Free energy of the Blume–Capel model on a three-dimensional net with coordination 3, 4 and 5

The infinite net has sites A, B and C in each cell (x,y,z). The bonds are A–B(1,−1,0), A–C, A–C(0,0,−1), B–C, B–C(−1,0,0), B–C(0,1,0) and their translates, where a bare letter means cell 0. Each site has a spin σ = +1, 0 or −1. The Boltzmann weight has a factor (5/2)^(σᵢσⱼ) for each bond and (1/8)^(σᵢ²) for each site. Z sums these weights on a box of N sites with free boundaries. Bound p = lim (ln Z)/N, which is −βf per site.

Bounds are rounded outwards (lower ones down, upper ones up). Gaps and percentages come from the printed numbers.

Give the states +, 0, − independent probabilities (1/10, 4/5, 1/10) on every site. By Gibbs–Bogoliubov, p is at least any state's entropy plus its mean log weight, here 0.6390 + (1/5) ln(1/8), so p ≥ 0.2231.

Order the sites by z, then y, then x, then letter, and write the weight as a product of one factor W per site, which depends on that site and on a few earlier ones, its shield. Summing over the last site turns its W into a number R(shield), and so on backwards, so each site multiplies Z by between min R and max R. Moving a positive factor from some sites in one W to their translates in another leaves p unchanged, and can make R more even. Each site is numbered 0, and its shield 1, 2, … is the first k of its list, but always includes those before the semicolon, with which it interacts.
A: B(1,−1,0), C(0,0,−1); B(0,−1,0), C(−1,0,0), C(0,1,−1), C(−1,1,−1), C(1,1,−1), B(−1,0,0)
B: C(−1,0,0); A, B(0,−1,0), C(−1,1,−1), C(0,1,−1), B(−1,0,0), C(0,2,−1), B(1,−1,0)
C: B, A, B(0,−1,0); B(1,−1,0), C(0,1,−1), C(1,1,−1), B(2,−1,0), C(1,0,−1)
Shield states are listed up to reversing all spins.

With nothing moved, only the sites that interact with site 0 matter.
A: W = (5/2)^(σ₀σ₁ + σ₀σ₂) · (1/8)^(σ₀²), so R(++) = 25/32 + 1 + 1/50 = 1441/800, R(+0) = R(0+) = 5/16 + 1 + 1/20 = 109/80, R(+−) = R(00) = 2×1/8 + 1 = 5/4.
B: W = (5/2)^(σ₀σ₁) · (1/8)^(σ₀²), so R(+) = 5/16 + 1 + 1/20 = 109/80, R(0) = 2×1/8 + 1 = 5/4.
C: W = (5/2)^(σ₀σ₁ + σ₀σ₂ + σ₀σ₃) · (1/8)^(σ₀²), so R(+++) = 1.953 + 1 + 0.008 = 2.961, R(++0) = R(+0+) = R(0++) = 0.781 + 1 + 0.020 = 1.801, R(+0−) = R(+−0) = R(0+−) = R(000) = 2×0.125 + 1 = 1.250, and otherwise R = 1.363.
Hence, rounding outwards, 5/4 × 5/4 × 1.250 ≤ e^(3p) ≤ 1441/800 × 109/80 × 2.962, and 0.223 ≤ p ≤ 0.662.

At k = 2, move factors from 1 of B to 0 of C; 3 of C to 0 of B and 1,2 of C to 0,2 of B.
A: W = (5/2)^(σ₀σ₁ + σ₀σ₂) · (1/8)^(σ₀²), so R(++) = 25/32 + 1 + 1/50 = 1441/800, R(+0) = R(0+) = 5/16 + 1 + 1/20 = 109/80, R(+−) = R(00) = 2×1/8 + 1 = 5/4.
B: W = (5/2)^(σ₀σ₁) · (1/8)^(σ₀²) · (7/8)^(−σ₀² − σ₀²σ₂² + σ₁²), so R(++) = R(+−) = 5/14 + 7/8 + 2/35 = 361/280, R(+0) = 5/16 + 7/8 + 1/20 = 99/80, R(0+) = 2×8/49 + 1 = 65/49, R(00) = 2×1/7 + 1 = 9/7.
C: W = (5/2)^(σ₀σ₁ + σ₀σ₂ + σ₀σ₃) · (1/8)^(σ₀²) · (8/7)^(σ₀² − σ₁²σ₂² − σ₃²), so R(+++) = 1.709 + 0.766 + 0.007 = 2.482, R(++0) = R(+0+) = R(0++) = 1.676, R(++−) = R(+−+) = R(+−−) = 0.273 + 0.766 + 0.044 = 1.083, R(+00) = R(0+0) = 1.414, R(+0−) = R(+−0) = R(0+−) = 1.125, R(00+) = 1.238, R(000) = 1.286.
Hence, rounding outwards, 5/4 × 99/80 × 1.082 ≤ e^(3p) ≤ 1441/800 × 65/49 × 2.482, and 0.171 ≤ p ≤ 0.594.

At k = 3, move factors from 2 of C to 0 of A; 1 of C to 0 of B; 3 of C to 0 of B; 2,3 of C to 0,3 of A; 1,2 of C to 0,2 of B and 1,3 of C to 0,3 of B.
A: W = (5/2)^(σ₀σ₁ + σ₀σ₂) · (1/8)^(σ₀²) · (10/9)^(σ₀²) · (6/5)^(σ₀σ₃), so R(+++) = 1.0417 + 1 + 0.0185 ≈ 2.060, R(++0) = 1.890, R(++−) = 1.750, R(+0+) = R(0++) = 1.463, R(+00) = R(0+0) = 1.403, R(+0−) = R(0+−) = 1.356, R(+−+) = R(+−−) = R(00+) = 1.282, R(+−0) = R(000) = 2×0.139 + 1 = 1.278.
B: W = (5/2)^(σ₀σ₁) · (1/8)^(σ₀²) · (10/9)^(2σ₀²) · (6/5)^(σ₀σ₂ + σ₀σ₃), so R(+++) = 0.55556 + 1 + 0.04287 ≈ 1.598, R(++0) = R(+0+) = 1.514, R(++−) = R(+00) = R(+−+) = 1.448, R(+0−) = R(+−0) = 1.396, R(+−−) = 1.357, R(0++) = 1.329, R(0+0) = R(00+) = 1.314, R(0+−) = R(000) = 2×0.1543 + 1 ≈ 1.309.
C: W = (5/2)^(σ₀σ₁ + σ₀σ₂ + σ₀σ₃) · (1/8)^(σ₀²) · (9/10)^(σ₁² + σ₂² + σ₃²) · (5/6)^(σ₁σ₂ + σ₁σ₃ + σ₂σ₃), so R(+++) = 0.824 + 0.422 + 0.003 = 1.249, R(++0) = R(+0+) = R(0++) = 0.527 + 0.675 + 0.014 = 1.216, R(++−) = R(+−+) = R(+−−) = 0.273 + 0.875 + 0.044 = 1.192, R(+00) = R(0+0) = R(00+) = 0.281 + 0.900 + 0.045 = 1.226, R(+0−) = R(+−0) = R(0+−) = 2×0.1215 + 0.9720 = 1.215, R(000) = 2×0.125 + 1 = 1.250.
Hence, rounding outwards, 1.277 × 1.308 × 1.191 ≤ e^(3p) ≤ 2.061 × 1.599 × 1.250, and 0.229 ≤ p ≤ 0.472.

Next, arbitrary moved factors are optimized for each side separately, the lower one by a local search. The upper bound is then the Markov entropy decomposition, which replaces the entropy per site by that of a site given its shield. Gaps are relative to Δ = p + 0.2877, the gain over uniformly random states, which is 0.559 at the midpoint of the best bounds.
k | shield states | p ≥ | p ≤ | gap/Δ | time
1 | 21 | 0.229 | 0.366 | 25% | 0.1 s
2 | 24 | 0.233 | 0.332 | 18% | 0.1 s
3 | 42 | 0.247 | 0.314 | 12% | 0.1 s
4 | 123 | 0.259 | 0.288 | 5.2% | 0.2 s
5 | 366 | 0.262 | 0.284 | 3.9% | 0.3 s
6 | 1,095 | 0.266 | 0.277 | 2.0% | 1 s
7 | 3,282 | 0.2668 | 0.2755 | 1.6% | 4 s
8 | 9,843 | 0.2679 | 0.2743 | 1.1% | 72 s

Adding C(−1,0,0) for A, C(−1,1,−1) for B and B(1,−1,0) for C at k = 4 divides the gap by 2.3, while adding C(1,1,−1) for A, C(0,2,−1) for B and B(2,−1,0) for C at k = 7 removes 21% of it. The Bethe approximation, 0.2695, is not excluded by the bounds. At k = 5, the upper bound is 0.662 with nothing moved, 0.366 with one-site factors and 0.284 with pairs, as with all factors.

The local distribution that attains the k = 8 upper bound has, uncertified, ⟨σᵢσⱼ⟩ = 0.094 and ⟨σᵢ²⟩ = 0.304, against 0 and 0.200 in the product state. With the weight (1/8)^(σᵢ²) changed to w^(σᵢ²), w = 1/10 gives p ≤ 0.2152 and w = 5/32 gives p ≤ 0.3534. As p is convex in ln w, with slope ⟨σᵢ²⟩, chords to p ≥ 0.2679 prove 0.23 ≤ ⟨σᵢ²⟩ ≤ 0.39, averaged over sites.